Particular solutions in a convex pentagon

The vertices are A(0, 0), B(4, 0), C(5, 1), D(4, 2) and E(2, 2), anticlockwise. Enclose the lowest eigenvalues of the continuum −∇² with hard walls.

Bounds are rounded outwards (lower ones down, upper ones up), and the relative error ε is rounded up.

In polar coordinates about a corner, with θ = 0 on the next side and continuous across the polygon, write [ν] = J_ν(1.85r) sin νθ. If ν is a multiple of 180°/angle, this vanishes on both adjacent sides. The sum u of the terms below solves −∇²u = 1.85²u exactly, and is fitted to be small on the walls. Every fit starts from an accurate finite-element estimate of the level.

corner | angle | terms | r, θ at (3, 1) | value there
A | 45° | 0.02[4] | 3.162, 18.4° | 0.007
B | 135° | 0.98[4/3] − 0.85[8/3] − 1.48[4] − 2.26[16/3] | 1.414, 90.0° | 0.641
C | 90° | −2.71[2] + 0.24[4] | 2.000, 45.0° | −1.161
D | 135° | 1.23[4/3] + 0.5[8/3] − 2.34[4] + 0.8[16/3] | 1.414, 45.0° | 0.678
E | 135° | 1.46[4/3] − 0.64[8/3] + 1.07[4] + 0.62[16/3] | 1.414, 90.0° | 0.837

side | u at its midpoint, corner by corner | proved bound on its size along the side
AB | 0.3709 − 0.3708 − 0.0048 = −0.0047 | 0.016
BC | −0.0016 − 0.1290 + 0.1311 = 0.0005 | 0.0087
CD | −0.0047 − 0.2397 + 0.2422 = −0.0022 | 0.0053
DE | 0.0034 + 0.4572 − 0.4645 = −0.0039 | 0.0053
EA | 0.0612 + 0.6747 − 0.7474 = −0.0115 | 0.012

On the disc of radius 1 about (3, 1), the angular mean of u is 1.002 J₀(1.85r), whose square integrates to 1.002²π×1²(J₀² + J₁²), with J₀ = 0.311 and J₁ = 0.582 at the rim. So ‖u‖ ≥ 1.17. Then ε = (wall maximum)√area/‖u‖ ≤ 0.016√7/1.17 ≤ 0.037, and Moler–Payne puts a level between 1.85²/(1 ± ε), in [3.30, 3.56]. It is λ₁, since finite elements prove λ₂ ≥ 5.99. Longer sums, with the wavenumber refitted, give:

terms | relative error ε | lower | upper | time
16 | 0.012 | 3.370 | 3.452 | 0.1 s
24 | 0.00089 | 3.4084 | 3.4145 | 0.2 s
32 | 2.8×10⁻⁵ | 3.41135 | 3.41155 | 0.2 s
40 | 7.5×10⁻⁷ | 3.4114449 | 3.4114501 | 0.3 s

With one corner left out and all 32 terms placed at the others, ε is 0.028 without E (ν = 4/3), 0.020 without D (ν = 4/3), 0.019 without B (ν = 4/3), 2.5×10⁻⁵ without A (ν = 4) and 8.0×10⁻⁶ without C (ν = 2).

Higher levels are enclosed in the same way, and numbered by finite-element bounds on their neighbours.

level | the one before ≤ | the next ≥ | ε, 40 terms | enclosure
2 | 3.42 | 9.52 | 3.6×10⁻⁶ | 6.043458 to 6.043503
3 | 6.05 | 11.0 | 3.2×10⁻⁶ | 9.641315 to 9.641378
4 | 9.65 | 13.4 | 7.7×10⁻⁶ | 11.19985 to 11.20003